Whole electrons as constraints: Ge₂⁻ as its bond stretches, (9e, 8o)

The bond length is set to r = 2.29, 4.6, 5.7 and 7.3 Å. At each point H is the Coulomb Hamiltonian of 9 electrons in the 8 active orbitals of a ²Ag CASSCF/cc-pVDZ solution, with 28 inner orbitals (7 ag, 1 b₁g, 3 b₂g, 3 b₃g, 1 au, 7 b₁u, 3 b₂u, 3 b₃u) kept full. This finite model is defined by its integrals in double precision, and its lower bounds say nothing about the continuum.

The active orbitals are rotated to diagonalize their Löwdin population on one side of the bond, A (Ge1), assigned to A if that exceeds ½, and made natural within each side. At 7.3 Å, A has orbitals 1, 2, 3 and 4 of these (D2h labels; each is a mixture of the two symmetries shown):
1 (ag/b₁u): Ge1 4sσ
2 (b₂g/b₃u): Ge1 4pπ
3 (b₃g/b₂u): Ge1 4pπ
4 (ag/b₁u): Ge1 4pσ
5 (ag/b₁u): Ge2 4sσ
6 (b₂g/b₃u): Ge2 4pπ
7 (b₃g/b₂u): Ge2 4pπ
8 (ag/b₁u): Ge2 4pσ

E(r) is H's lowest doublet eigenvalue, in millihartree (mEh) from −4150.719 hartree, and the stretching energy is E(7.3 Å) − E(2.29 Å). Do the density-matrix lower bounds share out fractions of an electron, and what does it buy to forbid that?

Energy bounds are rounded outwards (lower ones down, upper ones up). The gaps and percentages that follow come from the printed numbers.

⟨H⟩ is linear in the one- and two-electron density matrices (the moments), so its minimum under conditions that every state obeys is a lower bound, here certified in interval arithmetic. The minimizing moments are called the optimum. With annihilators a, occupations n = a†a and their total N, ⟨B†B⟩ ≥ 0 for any linear combination B of monomials aa (D), a†a† (Q) or a†a (G). For aaa (T1) or a†aa (T2), the three-electron terms cancel in ⟨B†B + BB†⟩ ≥ 0. T2′ is ⟨B†B + CC†⟩ ≥ 0, where C is of type a†aa and B adds single annihilators to it. The moments are averaged over the doublet (Ψ's below, too), and obey the sum rules ⟨S²⟩ = 3/4 and ⟨X(N − 9)⟩ = 0 for X = 1 or a†a.

A count K, meaning a sum of occupations with integer coefficients, has integer eigenvalues, so ⟨(K − j)(K − j − 1)⟩ ≥ 0 for every whole j. This cut is linear in the moments. It says that if ⟨K⟩ has the fractional part f, then K's variance is at least f(1 − f), where G only asks for 0.

Full CI gives a numerically exact trial state Ψ, and a stretching energy of 119.01 mEh. Each lower bound below is followed by its gap to the trial energy, as a share of that. N_A counts the active electrons on A, and is listed by its mean and variance (rounded and uncertified). A ! marks a variance that no state could have.
r | E ≤ | N_A in Ψ | E ≥ by DQG | its N_A | E ≥ by DQG+T1+T2′ | its N_A
2.29 Å | 0.00 | 4.500, 0.680 | −36.1 (30%) | 4.500, 0.546 | −2.30 (1.9%) | 4.500, 0.658
4.6 Å | 100.958 | 4.500, 0.252 | 68.1 (28%) | 4.500, 0.045 ! | 78.4 (19%) | 4.500, 0.041 !
5.7 Å | 113.204 | 4.500, 0.250 | 70.6 (36%) | 4.500, 0.008 ! | 76.5 (31%) | 4.500, 0.005 !
7.3 Å | 119.010 | 4.500, 0.250 | 67.8 (43%) | 4.500, 0.000 ! | 72.1 (39%) | 4.500, 0.000 !
So at 7.3 Å, DQG and DQG+T1+T2′ share the charge between the sides as no state or mixture of states could.

At 7.3 Å, Ψ has the leading weights |21112110⟩ 0.494, |21102111⟩ 0.494, |01122111⟩ 0.0057, |21110112⟩ 0.0057 (digits are occupations), and the mean occupations 1.99, 1.00, 1.00, 0.51, 1.99, 1.00, 1.00, 0.51. The DQG optimum has 1.98, 0.95, 0.95, 0.63, 1.98, 0.95, 0.95, 0.63. A search over coefficients 0 and ±1 now adds, at first one at a time, cuts that are violated by over 0.001 (n with no arrow counts both spins). Each line describes the optimum under the cuts above it, only the first few are shown, and a sum marked ≈ was taken before rounding. From DQG, each line's cut is the best of up to six tried, except an opening one for N_A.

From DQG, where E ≥ 67.8:
K = N_A = n₁ + n₂ + n₃ + n₄ has the mean 1.976 + 0.946 + 0.946 + 0.633 ≈ 4.500 and, from its terms' variances and covariances, the variance 0.048 + 0.052 + 0.052 + 0.239 + 2(−0.008 − 0.008 − 0.033 + 0.051 − 0.099 − 0.099) ≈ 0.000, below 0.500×0.500 = 0.250 (in Ψ, 4.500 and 0.250). Imposing ⟨(K − 4)(K − 5)⟩ ≥ 0 gives E ≥ 114.92, with 92% of the gap closed.
K = n₂ + n₆ − n₄ − n₈ has the mean 0.815 and the variance 0.036, below 0.815×0.185 = 0.151 (in Ψ, 0.977 and 0.045). Imposing ⟨K(K − 1)⟩ ≥ 0 gains next to nothing.

From DQG+T1+T2′, where E ≥ 72.1:
K = N_A = n₁ + n₂ + n₃ + n₄ has the mean 4.500 and the variance 0.000, below 0.500×0.500 = 0.250 (in Ψ, 4.500 and 0.250). Imposing ⟨(K − 4)(K − 5)⟩ ≥ 0 gives E ≥ 118.970, with 99.9% of the gap closed.
K = n₁↑ + n₂ + n₃ + n₄ + n₅↑ − n₆ − n₇ has the mean 2.5005 and the variance 0.2478, below 0.5005×0.4995 = 0.2500 (in Ψ, 2.5000 and 0.2502). Imposing ⟨(K − 2)(K − 3)⟩ ≥ 0 gains next to nothing.

At 4.6 Å, the orbitals are 1 [Ge1 4sσ, ag/b₁u], 2 [Ge1 4pπ, b₂g/b₃u], 3 [Ge1 4pπ, b₃g/b₂u], 4 [Ge1 4pσ, ag/b₁u], 5 [Ge2 4sσ, ag/b₁u], 6 [Ge2 4pπ, b₂g/b₃u], 7 [Ge2 4pπ, b₃g/b₂u] and 8 [Ge2 4pσ, ag/b₁u], with the first 4 on A. Ψ has the leading weights |21112110⟩ 0.485, |21102111⟩ 0.485, |01122111⟩ 0.0057, |21110112⟩ 0.0057, and the mean occupations 1.98, 1.00, 1.00, 0.52, 1.98, 1.00, 1.00, 0.52. The DQG optimum has 1.97, 0.95, 0.95, 0.62, 1.97, 0.95, 0.95, 0.62.

From DQG, where E ≥ 68.1:
K = N_A = n₁ + n₂ + n₃ + n₄ has the mean 1.967 + 0.955 + 0.955 + 0.624 ≈ 4.500 and, from its terms' variances and covariances, the variance 0.063 + 0.047 + 0.047 + 0.250 + 2(−0.011 − 0.011 − 0.043 + 0.040 − 0.078 − 0.078) ≈ 0.045, below 0.500×0.500 = 0.250 (in Ψ, 4.500 and 0.252). Imposing ⟨(K − 4)(K − 5)⟩ ≥ 0 gives E ≥ 88.77, with 63% of the gap closed.
K = n₁ + n₄ + n₈ has the mean 3.437 and the variance 0.049, below 0.437×0.563 = 0.246 (in Ψ, 3.016 and 0.028). Imposing ⟨(K − 3)(K − 4)⟩ ≥ 0 gives E ≥ 89.26, with 64% of the gap closed so far.
K = n₁↑ + n₃ + n₇ has the mean 2.810 and the variance 0.048, below 0.810×0.190 = 0.154 (in Ψ, 2.992 and 0.008). Imposing ⟨(K − 2)(K − 3)⟩ ≥ 0 gains next to nothing.
K = n₁↑ + n₂ + n₆ has the mean 2.813 and the variance 0.016, below 0.813×0.187 = 0.152 (in Ψ, 2.992 and 0.008). Imposing ⟨(K − 2)(K − 3)⟩ ≥ 0 gains next to nothing.

From DQG+T1+T2′, where E ≥ 78.4:
K = N_A = n₁ + n₂ + n₃ + n₄ has the mean 4.500 and the variance 0.041, below 0.500×0.500 = 0.250 (in Ψ, 4.500 and 0.252). Imposing ⟨(K − 4)(K − 5)⟩ ≥ 0 gives E ≥ 98.81, with 90% of the gap closed.
K = n₂ + n₃ + n₆ + n₇ − n₁↑ − n₄ − n₅↑ − n₈ has the mean 0.762 and the variance 0.083, below 0.762×0.238 = 0.181 (in Ψ, 0.984 and 0.019). Imposing ⟨K(K − 1)⟩ ≥ 0 gains next to nothing.

The lower bounds after up to 113 such cuts each (at most 12 a round), with the share of each gap that the cut for N_A alone closes, and that all of them close (– if the search found none violated by over 0.001 at the start, or there was no gap):
r | DQG and cuts | N_A alone | all cuts | DQG+T1+T2′ and cuts | N_A alone | all cuts
2.29 Å | −34.3 (29%) | – | 5.0% | −2.30 (1.9%) | – | –
4.6 Å | 89.80 (9.4%) | 63% (E ≥ 88.77) | 66% | 99.038 (1.6%) | 90% (E ≥ 98.81) | 91%
5.7 Å | 108.60 (3.9%) | 86% (E ≥ 107.07) | 89% | 112.935 (0.23%) | 99.3% (E ≥ 112.930) | 99.3%
7.3 Å | 115.88 (2.6%) | 92% (E ≥ 114.92) | 94% | 118.972 (0.032%) | 99.9% (E ≥ 118.970) | 99.9%

At 7.3 Å, DQG with cuts (17 s, the whole search included) is tighter than DQG+T1+T2′ without (4.5 s). In this orbital space the stretching energy is at least 67.8 − 0.00 = 67.8 mEh by DQG, and at least 118.972 − 0.00 = 118.972 by DQG+T1+T2′ and cuts.